Be³⁺ beside a point charge of −3 at a separation of 4, lowest π state: a moment bootstrap for the energy, and which identities to add

An electron moves around two fixed point charges on the z axis: A, of charge 4, at z = −2, and B, of charge −3, at z = 2. Its distances are a from A and b from B. E is the lowest level with angular momentum 1 about the z axis. In atomic units, without the constant Coulomb energy between A and B,
  H = −∇²/2 + V, with V = 3/b − 4/a.
A large variational calculation gives E ≈ −1.27656 (computed), and the continuum for this symmetry starts at 0. The task is to prove a lower bound without a basis set.

Use the prolate spheroidal coordinates λ = (a + b)/4 and μ = (a − b)/4, and let p = λ² − μ², so that λ ≥ 1, −1 ≤ μ ≤ 1 and V = 7μ/(2p) − λ/(2p). The lowest state is unique and has no nodes beyond those that its symmetry forces, so it is χ times a function of λ and μ, where χ = x + iy. As ∇²χ = 0, ∇²(χf) = χΔf, where Δf = ∇²f + 2∇χ·∇f/χ. Then
  |∇λ|² = (λ² − 1)/(4p), |∇μ|² = (1 − μ²)/(4p), ∇λ·∇μ = 0, Δλ = λ/p, Δμ = −μ/p.

Let ψ be the lowest state, ⟨X⟩ the mean of X with weight |ψ|², and g = ∇ ln(ψ/χ). For any function f, ⟨f(H − E)⟩ = 0, which after integrating by parts reads
  ⟨f|g|²/2 + f(V − E) − Δf/4⟩ = 0.
For any vector field Y, integrating by parts gives
  ⟨Y·g + div Y/2⟩ = 0,
where div includes the weight |χ|², so that div(h∇v) = ∇h·∇v + hΔv. Here Y and ∇f must stay bounded near the charges, have no jumps, and grow at most like a power, so that no boundary term is left. The bootstrap keeps a few of these identities, forgets that they come from a wave function, and allows any probability distribution of the configuration and of g that satisfies them. The bound is the lowest energy of any allowed distribution. An identity that this distribution already satisfies can't improve it alone. One that it violates may not either, if other distributions tie with it. To prove a bound, add the identities with multipliers, so that f and Y become sums. Completing the square in g gives
  ⟨f(V − E) − Δf/4 + div Y/2 − |Y|²/(2f)⟩ ≤ 0, provided that f ≥ 0.
So if the function in these brackets is nowhere negative with E₀ in place of E, then (E − E₀)⟨f⟩ ≥ 0, and E ≥ E₀. “Proved” means that this was verified rigorously for all configurations by Bernstein subdivision. Proved bounds are rounded down, and the gaps and their percentages come from the bounds and E as printed. Limits are for ε → 0⁺, and a vanishing probability can still add to a mean that is large there. The distributions are rounded, so they meet even the kept identities only to within about 3% of their terms.

Each round scans a list of 28 simple identities for single additions, taking each f with its matching Y. It also looks for groups, by adding all the identities up to some degree and, if they gain, dropping the least useful in turn. It sets aside additions that gain too little, are numerically doubtful, or would bring more than 6 new identities or 17 in all. Of the rest it keeps the one with the largest estimate of ln(old gap/new gap)/(n + 1), even if another has a better bound. Here n is the number of identities added, and the gap is to the computed E. Any other additions shown are picked afterwards, and only if their bounds are worse and don't nearly tie. The tests on the distributions also come afterwards, and play no part in the choice.

Start with (1) and (2):
  (1) f = 1: ⟨|g|²⟩/2 + 7⟨μ/p⟩/2 − ⟨λ/p⟩/2 − E = 0.
  (2) Y = ∇λ: ⟨∇λ·g⟩ + ⟨λ/p⟩/2 = 0.
With f = 1 and Y = 8∇λ, E ≥ −8 is proved, which leaves a gap of 6.7 to the computed E.
The allowed distribution with the lowest energy is about this one (computed), which no wave function has:
  probability 1 at λ = 1/ε + 1, μ = 0 (far away, in the midplane), with g = −8∇λ
  probability 8ε at λ = 1, μ = ε − 1 (at A), with g = −8∇λ

Round 1. Some of the candidate identities, tested on this distribution with E = −8:
  (3) f = μ: ⟨μ|g|²⟩/2 + ⟨μ/p⟩/4 − ⟨λμ/p⟩/2 + 7⟨μ²/p⟩/2 − E⟨μ⟩ = 0.
    Here the left side is 0 − 1.0 + 2.0 + 14.0 + 0 ≈ 15.0.
  (4) Y = μ∇λ: ⟨μ∇λ·g⟩ + ⟨λμ/p⟩/2 = 0.
    Here the left side is 0 − 2.00 ≈ −2.00.
  (5) f = λ: ⟨λ|g|²⟩/2 − ⟨λ/p⟩/4 − ⟨λ²/p⟩/2 + 7⟨λμ/p⟩/2 − E⟨λ⟩ = 0.
    Here the left side tends to +∞.
  (6) Y = λ∇λ: ⟨λ∇λ·g⟩ + 5⟨λ²/p⟩/8 − ⟨1/p⟩/8 = 0.
    Here the left side tends to −∞.
  (7) Y = ∇μ: ⟨∇μ·g⟩ − ⟨μ/p⟩/2 = 0.
    Here the left side is 0 + 2.00 ≈ 2.00.
Adding identities to those kept so far would give (computed):
  (3) and (4): E ≥ −7.52
  (5) and (6): E ≥ −6.41
  (5) and (7): E ≥ −1.31
  (4): no gain (meaning under about 1% of what is left to gain)
Keep (5) and (7). Leaving one of them out would give, for example (computed):
  (7) alone: E ≥ −1.65
  (5) alone: E ≥ −6.41
With f = 1 + 0.1λ and Y = 4.36∇λ + 4.74∇μ, E ≥ −1.31 is proved, which leaves a gap of 0.033.
The allowed distribution with the lowest energy is about this one (computed), which no wave function has:
  probability 0.68 at λ = 1.63, μ = −0.96 (1.3 from A), with g = −3.75∇λ − 4.08∇μ
  probability 0.32 at λ = 1, μ = −0.67 (between A and B, 0.66 from A), with g = −3.96∇λ − 4.31∇μ

Round 2. Some of the candidate identities, tested on this distribution with E = −1.31:
  (3) as above.
    Here the left side is −1.65 − 0.19 + 0.50 + 2.18 − 1.14 ≈ −0.30.
  (8) Y = μ∇μ: ⟨μ∇μ·g⟩ + ⟨1/p⟩/8 − 5⟨μ²/p⟩/8 = 0.
    Here the left side is 0.261 + 0.122 − 0.389 ≈ −0.006.
  (9) Y = λ²∇μ: ⟨λ²∇μ·g⟩ − ⟨λ²μ/p⟩/2 = 0.
    Here the left side is −0.428 + 0.694 ≈ 0.266.
  (6) as above.
    Here the left side is −0.99 + 1.01 − 0.12 ≈ −0.10.
Adding identities to those kept so far would give (computed):
  (3): E ≥ −1.284
  (8): no gain
  (9): E ≥ −1.300
  (6): E ≥ −1.302
Keep (3). With f = 1 + 0.09λ − 0.11μ and Y = 4.601∇λ + 5.013∇μ, E ≥ −1.2839 is proved, which leaves a gap of 0.0073.
The allowed distribution with the lowest energy is about this one (computed), which no wave function has:
  probability 0.5 at λ = 1.54, μ = −0.62 (1.8 from A), with g = −3.81∇λ − 4.15∇μ
  probability 0.3 at λ = 1.41, μ = −1 (on the axis, 0.82 from A), with g = −3.72∇λ − 4.05∇μ
  probability 0.2 at λ = 1, μ = −0.71 (between A and B, 0.58 from A), with g = −3.94∇λ − 4.29∇μ

Round 3. Some of the candidate identities, tested on this distribution with E = −1.2839:
  (8) as above.
    Here the left side is 0.252 + 0.120 − 0.377 ≈ −0.005.
  (10) Y = μ²∇μ: ⟨μ²∇μ·g⟩ + ⟨μ/p⟩/4 − 3⟨μ³/p⟩/4 = 0.
    Here the left side is −0.170 − 0.186 + 0.381 ≈ 0.025.
  (4) as above.
    Here the left side is 0.483 − 0.477 ≈ 0.006.
  (6) as above.
    Here the left side is −0.90 + 1.00 − 0.12 ≈ −0.02.
  (11) Y = λ∇μ: ⟨λ∇μ·g⟩ − ⟨λμ/p⟩/2 = 0.
    Here the left side is −0.462 + 0.477 ≈ 0.015.
Adding identities to those kept so far would give (computed):
  (8): E ≥ −1.2836
  (10): E ≥ −1.2835
  (4), (6) and (11): E ≥ −1.2818
  (6): E ≥ −1.2835
Keep (4), (6) and (11). Leaving one of them out would give, for example (computed):
  (4) and (6) alone: E ≥ −1.2828
  (4) and (11) alone: E ≥ −1.2822
With f = 1 + 0.29λ − 0.146μ and Y = (4.6273 + 0.7λ − 0.32μ)∇λ + (4.914 + λ)∇μ, E ≥ −1.282 is proved, which leaves a gap of 0.0054.
The allowed distribution with the lowest energy is about this one (computed), which no wave function has:
  probability 0.71 at λ = 1.45, μ = −0.71 (1.5 from A), with g = −3.85∇λ − 4.18∇μ
  probability 0.15 at λ = 1.4, μ = −1 (on the axis, 0.80 from A), with g = −3.82∇λ − 4.07∇μ
  probability 0.14 at λ = 1, μ = −0.64 (between A and B, 0.72 from A), with g = −4∇λ − 4.27∇μ
  probability 0.25ε at λ = 1, μ = ε − 1 (at A), with g = −3.93∇λ − 4.12∇μ

Round 4. Some of the candidate identities, tested on this distribution with E = −1.282:
  (9) as above.
    Here the left side is −0.633 + 0.623 ≈ −0.010.
  (12) Y = μ²∇λ: ⟨μ²∇λ·g⟩ + ⟨λμ²/p⟩/2 = 0.
    Here the left side is −0.381 + 0.383 ≈ 0.002.
  (8) as above.
    Here the left side is 0.259 + 0.120 − 0.376 ≈ 0.003.
  (10) as above.
    Here the left side is −0.177 − 0.187 + 0.377 ≈ 0.013.
Adding identities to those kept so far would give (computed):
  (9): no gain
  (12): E ≥ −1.2816
  (8): E ≥ −1.2815
  (10): E ≥ −1.2800
Keep (10). With f = 1 + 0.268λ − 0.236μ and Y = (4.6413 + 0.6λ − 0.65μ)∇λ + (5.057 + 0.9λ + 0.2μ²)∇μ, E ≥ −1.2801 is proved, which leaves a gap of 0.0035.
The allowed distribution with the lowest energy is about this one (computed), which no wave function has:
  probability 0.624 at λ = 1.42, μ = −0.84 (1.2 from A), with g = −3.83∇λ − 4.1∇μ
  probability 0.24 at λ = 1.49, μ = −0.57 (1.8 from A), with g = −3.85∇λ − 4.21∇μ
  probability 0.096 at λ = 1, μ = −0.5 (between A and B, 1.0 from A), with g = −4.02∇λ − 4.33∇μ
  probability 0.04 at λ = 1, μ = −0.91 (between A and B, 0.18 from A), with g = −3.93∇λ − 4.13∇μ

Round 5. Some of the candidate identities, tested on this distribution with E = −1.2801:
  (13) f = λ²: ⟨λ²|g|²⟩/2 + ⟨1/p⟩/8 − 5⟨λ²/p⟩/8 − ⟨λ³/p⟩/2 + 7⟨λ²μ/p⟩/2 − E⟨λ²⟩ = 0.
    Here the left side is 3.75 + 0.12 − 1.00 − 1.07 − 4.35 + 2.47 ≈ −0.08.
  (9) as above.
    Here the left side is −0.635 + 0.621 ≈ −0.014.
  (14) f = λ³: ⟨λ³|g|²⟩/2 + 3⟨λ/p⟩/8 − 9⟨λ³/p⟩/8 − ⟨λ⁴/p⟩/2 + 7⟨λ³μ/p⟩/2 − E⟨λ³⟩ = 0.
    Here the left side is 5.27 + 0.46 − 2.41 − 1.46 − 5.81 + 3.48 ≈ −0.47.
  (15) Y = λμ²∇μ: ⟨λμ²∇μ·g⟩ + ⟨λμ/p⟩/4 − 3⟨λμ³/p⟩/4 = 0.
    Here the left side is −0.248 − 0.238 + 0.470 ≈ −0.016.
  (16) Y = λ²∇λ: ⟨λ²∇λ·g⟩ + 3⟨λ³/p⟩/4 − ⟨λ/p⟩/4 = 0.
    Here the left side is −1.26 + 1.61 − 0.31 ≈ 0.04.
  (8) as above.
    Here the left side is 0.261 + 0.120 − 0.376 ≈ 0.005.
Adding identities to those kept so far would give (computed):
  (9), (13) and (14): E ≥ −1.2773
  (15): E ≥ −1.2799
  (13) and (16): no gain
  (8): E ≥ −1.2799
Keep (9), (13) and (14). Leaving one of them out would give, for example (computed):
  (9) and (13) alone: E ≥ −1.2800
  (13) and (14) alone: E ≥ −1.2779
With f = 1 + 0.1728λ − 0.2014μ − 0.081λ² + 0.011λ³ and Y = (4.5788 − 0.29λ − 0.778μ)∇λ + (4.8598 + 0.35λ − 0.1λ² + 0.18μ²)∇μ, E ≥ −1.27728 is proved, which leaves a gap of 0.00072.
The allowed distribution with the lowest energy is about this one (computed), which no wave function has:
  probability 0.502 at λ = 1.28, μ = −0.87 (0.82 from A), with g = −3.8∇λ − 4.1∇μ
  probability 0.34 at λ = 1.52, μ = −0.58 (1.9 from A), with g = −3.73∇λ − 4.24∇μ
  probability 0.071 at λ = 1, μ = −0.47 (between A and B, 1.1 from A), with g = −3.89∇λ − 4.3∇μ
  probability 0.065 at λ = 2.16, μ = −1 (on the axis, 2.3 from A), with g = −3.62∇λ − 4.08∇μ
  probability 0.022 at λ = 1, μ = −0.88 (between A and B, 0.24 from A), with g = −3.89∇λ − 4.1∇μ

Round 6. Some of the candidate identities, tested on this distribution with E = −1.27728:
  (17) f = μ²: ⟨μ²|g|²⟩/2 − ⟨1/p⟩/8 + 5⟨μ²/p⟩/8 − ⟨λμ²/p⟩/2 + 7⟨μ³/p⟩/2 − E⟨μ²⟩ = 0.
    Here the left side is 1.11 − 0.12 + 0.38 − 0.39 − 1.76 + 0.76 ≈ −0.02.
  (18) Y = λμ∇λ: ⟨λμ∇λ·g⟩ + 5⟨λ²μ/p⟩/8 − ⟨μ/p⟩/8 = 0.
    Here the left side is 0.697 − 0.784 + 0.093 ≈ 0.006.
  (16) as above.
    Here the left side is −1.33 + 1.62 − 0.30 ≈ −0.01.
  (12) as above.
    Here the left side is −0.391 + 0.387 ≈ −0.004.
Adding identities to those kept so far would give (computed):
  (18): E ≥ −1.27717
  (16): E ≥ −1.27725
  (12) and (17): E ≥ −1.27693
Keep (12) and (17). Leaving one of them out would give, for example (computed):
  (17) alone: E ≥ −1.27723
  (12) alone: no gain
With f = 1 + 0.15662λ − 0.1869μ − 0.074λ² − 0.14μ² + 0.01λ³ and Y = (4.5135 − 0.27λ − 0.716μ − 0.53μ²)∇λ + (4.7844 + 0.44λ − 0.14λ² − 0.33μ²)∇μ, E ≥ −1.27694 is proved, which leaves a gap of 0.00038.

Round 7. Some of the candidate identities:
  (19) Y = λ²μ∇μ: ⟨λ²μ∇μ·g⟩ + ⟨λ²/p⟩/8 − 5⟨λ²μ²/p⟩/8 = 0.
  (20) Y = λ²μ∇λ: ⟨λ²μ∇λ·g⟩ + 3⟨λ³μ/p⟩/4 − ⟨λμ/p⟩/4 = 0.
  (21) f = λμ: ⟨λμ|g|²⟩/2 + 7⟨λμ²/p⟩/2 − ⟨λ²μ/p⟩/2 − E⟨λμ⟩ = 0.
Adding identities to those kept so far would give (computed):
  (19): E ≥ −1.27690
  (20): E ≥ −1.27680
  (16): E ≥ −1.27692
  (18) and (21): E ≥ −1.27681
  (8): E ≥ −1.27685
Keep (20). With f = 1 + 0.17207λ − 0.18584μ − 0.079λ² − 0.135μ² + 0.01λ³ and Y = (4.50321 − 0.228λ − 0.738μ − 0.5μ² + 0.02λ²μ)∇λ + (4.69676 + 0.63λ − 0.204λ² − 0.32μ²)∇μ, E ≥ −1.27682 is proved, which leaves a gap of 0.00026.

Round 8. Some of the candidate identities:
  (22) Y = μ³∇μ: ⟨μ³∇μ·g⟩ + 3⟨μ²/p⟩/8 − 7⟨μ⁴/p⟩/8 = 0.
  (23) f = μ³: ⟨μ³|g|²⟩/2 − 3⟨μ/p⟩/8 + 9⟨μ³/p⟩/8 − ⟨λμ³/p⟩/2 + 7⟨μ⁴/p⟩/2 − E⟨μ³⟩ = 0.
  (24) Y = μ³∇λ: ⟨μ³∇λ·g⟩ + ⟨λμ³/p⟩/2 = 0.
Adding identities to those kept so far would give (computed):
  (8): E ≥ −1.276731
  (18): E ≥ −1.276799
  (22): E ≥ −1.276701
  (23) and (24): E ≥ −1.276707
Keep (22). With f = 1 + 0.1613λ − 0.20371μ − 0.0792λ² − 0.147μ² + 0.01λ³ and Y = (4.5007 − 0.273λ − 0.8071μ − 0.55μ² + 0.018λ²μ)∇λ + (4.72028 + 0.57λ − 0.2λ² − 0.255μ² + 0.05μ³)∇μ, E ≥ −1.276707 is proved, which leaves a gap of 0.00015.

With 16 identities, the gap is 0.0022% of the first one, and 0.012% of the binding energy.